Weighted clusters for the spin-1/2 ring-exchange model on a bond-depleted simple cubic lattice, J = (1, 1, 1), K = −0.2

Spins 1/2 sit on an infinite simple cubic lattice with 1/6 of its bonds removed. Its 3D cell has eight sites (A1, A2, B1 to B4, C1, C2), and C1(0,0,1) is C1 shifted by (0,0,1) cells. Each cell's 20 bonds form three symmetry classes:
class 1, J₁ = 1: B1–C1, B1–C1(0,0,1), B2–C1, B2–C1(0,1,0), B3–C2, B3–C2(0,−1,0), B4–C2, B4–C2(0,0,−1) (making sheets)
class 2, J₂ = 1: A1–B1, A1–B1(0,1,0), A1–B2, A1–B2(0,0,1), A2–B3, A2–B3(0,0,−1), A2–B4, A2–B4(0,−1,0) (making sheets)
class 3, J₃ = 1: A1–B3, A1–B4(−1,0,0), A2–B1(1,0,0), A2–B2 (making three-site paths)
H = Σ J Sᵢ·Sⱼ + K Σ R counts each bond once, with K = −0.2 and ħ = 1. Each cell has a term R on the rings A1–B1–A2(−1,0,0)–B4(−1,0,0), A1–B1(0,1,0)–A2(−1,1,0)–B4(−1,0,0), A1–B2–A2–B3 and A1–B2(0,0,1)–A2(0,0,1)–B3. It is the cyclic permutation of the four spins plus its inverse. Bound the ground-state energy per site, e.

Bounds are rounded outwards (lower ones down, upper ones up), and a tiny safety margin can shift even round values. Unless stated otherwise, gaps and percentages come from the printed numbers.

Let c₁, c₂, c₃ be the means of ⟨S·S⟩ over each class and r that of ⟨R⟩ over the rings. Then e = c₁ + c₂ + 0.5 c₃ − 0.1 r. One bond has S·S = −3/4, 1/4 at total spin 0, 1, with levels −0.75, 0.25. R lies between −2 and 2. Term by term, e ≥ −(5/2) × 0.75 − (1/2) × 0.4 = −2.0750.

Any state bounds e from above. These repeat a unit along the given cell vectors, perhaps with commuting or disjoint gates on top, so that interval arithmetic can evaluate them on the infinite lattice.
optimized unit | repeated by | e ≤
eight unentangled spins | (1,0,0) (0,1,0) (0,0,1) | −0.625 + 10⁻⁶
one 16-site cluster | (1,0,0) (1,−1,1) (0,1,1) | −0.7255
one 16-site and one 8-site cluster joined by four 4-site and four 2-site gates | (1,0,0) (1,−1,3) (0,1,0) | −0.7746

For Anderson's cluster bound, spread one cell's total couplings, 8 for c₁, 8 for c₂, 4 for c₃ and −0.8 for r, over the matching terms in a cluster, to make an operator W. Averaged over its symmetry copies, ⟨W⟩ = 8e in the ground state, so e ≥ λ/8 for its lowest eigenvalue λ. The weights can be tuned, and other terms added with weights that cancel over equivalent places, since neither changes that average. These are five of 38 clusters tried with tuned weights, each the best trade-off of bound and simplicity in its size range, except IV, picked as a weaker contrast:
I, B1 with its five neighbours and two further sites: B1, A2(−1,0,0), A1, A1(0,−1,0), C1, C1(0,0,1), B4(−1,0,0), B4(−1,−1,0)
II, B1 with its five neighbours and three further sites: B1, A2(−1,0,0), B2(−1,0,0), A1, A1(0,−1,0), C1, C1(0,0,1), B4(−1,0,0), B4(−1,−1,0)
III, B1 with its five neighbours and seven further sites: B1, A2(−1,0,0), B2(−1,0,0), A1, A1(0,−1,0), C1, C1(0,0,1), B4(−1,0,0), B4(−1,−1,0), B3(−1,0,0), B3(−1,0,−1), B3, B3(0,−1,0)
IV, a hexagon with seven of its 19 neighbours: A1, B1, A1(0,−1,0), B3(0,−1,0), C2(0,−1,0), B3, A2(−1,0,0), B4(−1,0,0), B4(−1,−1,0), B4(0,−1,0), B4(0,−1,1), C1, C1(0,0,1)
V, B1 with its five neighbours and nine further sites: B1, A2(−1,0,0), B2(−1,0,0), A1, A1(0,−1,0), C1, C1(0,0,1), B4(−1,0,0), B4(−1,−1,0), B3(−1,0,0), B3(−1,0,−1), B2, B2(0,−1,0), B2(0,0,1), B2(0,−1,1)

The table has certified lower bounds on e, with the number of free weights in brackets. The gap is from a row's best bound to the best trial state's energy, relative to 0.7496, that state's depth below the infinite-temperature energy −0.025.
cluster | sites | bonds by class | equal weights | tuned weights | added pair terms | added four-site terms | gap | seconds
I | 8 | 2+4+3 | −1.0237 | −0.9189 (2) | none free | none free | 19% | 0.2
II | 9 | 2+4+4 | −1.0026 | −0.9150 (3) | none free | none free | 19% | 0.2
III | 13 | 2+6+6 | −0.9742 | −0.8994 (5) | −0.8914 (12) | not run | 16% | 1
IV | 13 | 6+4+5 | −1.0196 | −0.9155 (5) | −0.9084 (9) | not run | 18% | 2
V | 15 | 6+10+4 | −0.9673 | −0.8858 (6) | −0.8686 (13) | not run | 13% | 11
On V, tuned weights close 42% of the gap from −0.9673 and added pair terms 8.9%.

Number the sites of V from 1 to 15. Each row's terms share its weight evenly.
for | terms | equal weight | mean in a ground state of that W | tuned weight
c₁ | 1–6, 1–7 | 8/3 | −0.235 | 6.4
c₁ | 6–12, 6–13, 7–14, 7–15 | 16/3 | −0.462 | 1.6
c₂ | 1–4, 1–5 | 1.6 | −0.301 | 3.8
c₂ | 2–8, 2–9 | 1.6 | −0.313 | 1.6
c₂ | 2–10, 2–11 | 1.6 | −0.237 | 2.3
c₂ | 4–12, 4–14, 5–13, 5–15 | 3.2 | −0.266 | 0.3
c₃ | 1–2 | 1 | −0.397 | 3.1
c₃ | 2–3 | 1 | −0.268 | 1.2
c₃ | 4–8, 5–9 | 2 | −0.511 | −0.3
r | 4–1–2–8, 5–1–2–9 | −0.8 | 0.933 | −0.8
Equal weights let c₁ be −0.462 on 6–12 but −0.235 on the equivalent 1–6. Tuning gives these two terms the weights 0.40 and 3.2, and both means become −0.362 in a mixture of the tuned W's lowest states. For total Sᶻ = 1/2, 3/2, 5/2, 7/2, 9/2, W's lowest levels are −7.0863, −7.0863, −7.0863, −6.7318, −6.2287, and no other sector goes below the least of them. With these rounded weights, interval Cholesky factorization proves W ≥ −7.0864, so e ≥ −0.8858.

That optimum still tells apart operators that the lattice makes equivalent. Added terms equalize the sets (a), (b) and (c) in turn, each the best of up to four tried, using four of the seven further free weights.
set | added terms | mean just before its turn | weight
(a) | S·S on 1–10, 1–11 | 0.186 | −1.36
(a) | S·S on 3–8, 3–9 | 0.243 | 0.36
(a) | S·S on 8–12, 8–14, 9–13, 9–15 | 0.229 | 1
(b) | S·S on 2–12, 2–13, 2–14, 2–15 | −0.184 | 0.83
(b) | S·S on 4–10, 4–11, 5–10, 5–11 | −0.277 | −0.83
(c) | S·S on 1–8, 1–9 | 0.173 | −0.77
(c) | S·S on 3–10, 3–11 | 0.233 | 0.77
The ten earlier weights are now 6.08, 1.92, 3.19, 2.03, 2.64, 0.14, 2.74, 1.61, −0.35, −0.8. With this rounding, W ≥ −6.9663, so e ≥ −0.8708, a gain of 0.015. With unrounded weights, the three steps bring 37%, 41% and 22% of the gain. The table's −0.8686 comes from a separate certificate, with all 13 free weights tuned to seven decimals.

The best lower bound is the table's entry for V with added pair terms, whose certificate isn't printed. So −0.8686 ≤ e ≤ −0.7746, which is 0.1496 to 0.2436 below the unentangled state's −0.625. Diagonalizing 16 sites with periods (1,0,0) (1,−1,1) (0,1,1) gives an uncertified −0.8659.
uncertified mean | optimum of cluster V | best trial state | difference × coefficient in e
c₁ | −0.3663 | −0.3160 | 0.0503
c₂ | −0.3052 | −0.2914 | 0.0138
c₃ | −0.3065 | −0.2953 | 0.0056
r | 0.4382 | 0.1961 | 0.0242
The last column adds up to 0.0939, which differs from cluster V's gap of 0.0940 owing to rounding.

Retuning cluster III, without added terms, at other values of K gives these bounds, beside its uncertified means:
K | e ≥ | c₁ | c₂ | c₃ | r
−0.8 | −1.1453 | −0.30 | −0.21 | −0.29 | 1.23
−0.6 | −1.0361 | −0.33 | −0.27 | −0.31 | 0.94
−0.4 | −0.9565 | −0.36 | −0.30 | −0.33 | 0.68
0 | −0.8692 | −0.38 | −0.33 | −0.31 | 0.13
0.2 | −0.8781 | −0.38 | −0.32 | −0.29 | −0.32
0.6 | −1.0282 | −0.31 | −0.27 | −0.22 | −1.12
Used as a trial state at another K, the original ground state has energy e + (0.5 r)(K + 0.2), which can't be below that row's bound. Since e ≤ −0.7746, K = 0.2 gives r ≥ (−0.8781 + 0.7746)/0.2 ≥ −0.518 and K = −0.8 gives r ≤ (−1.1453 + 0.7746)/(−0.3) ≤ 1.236.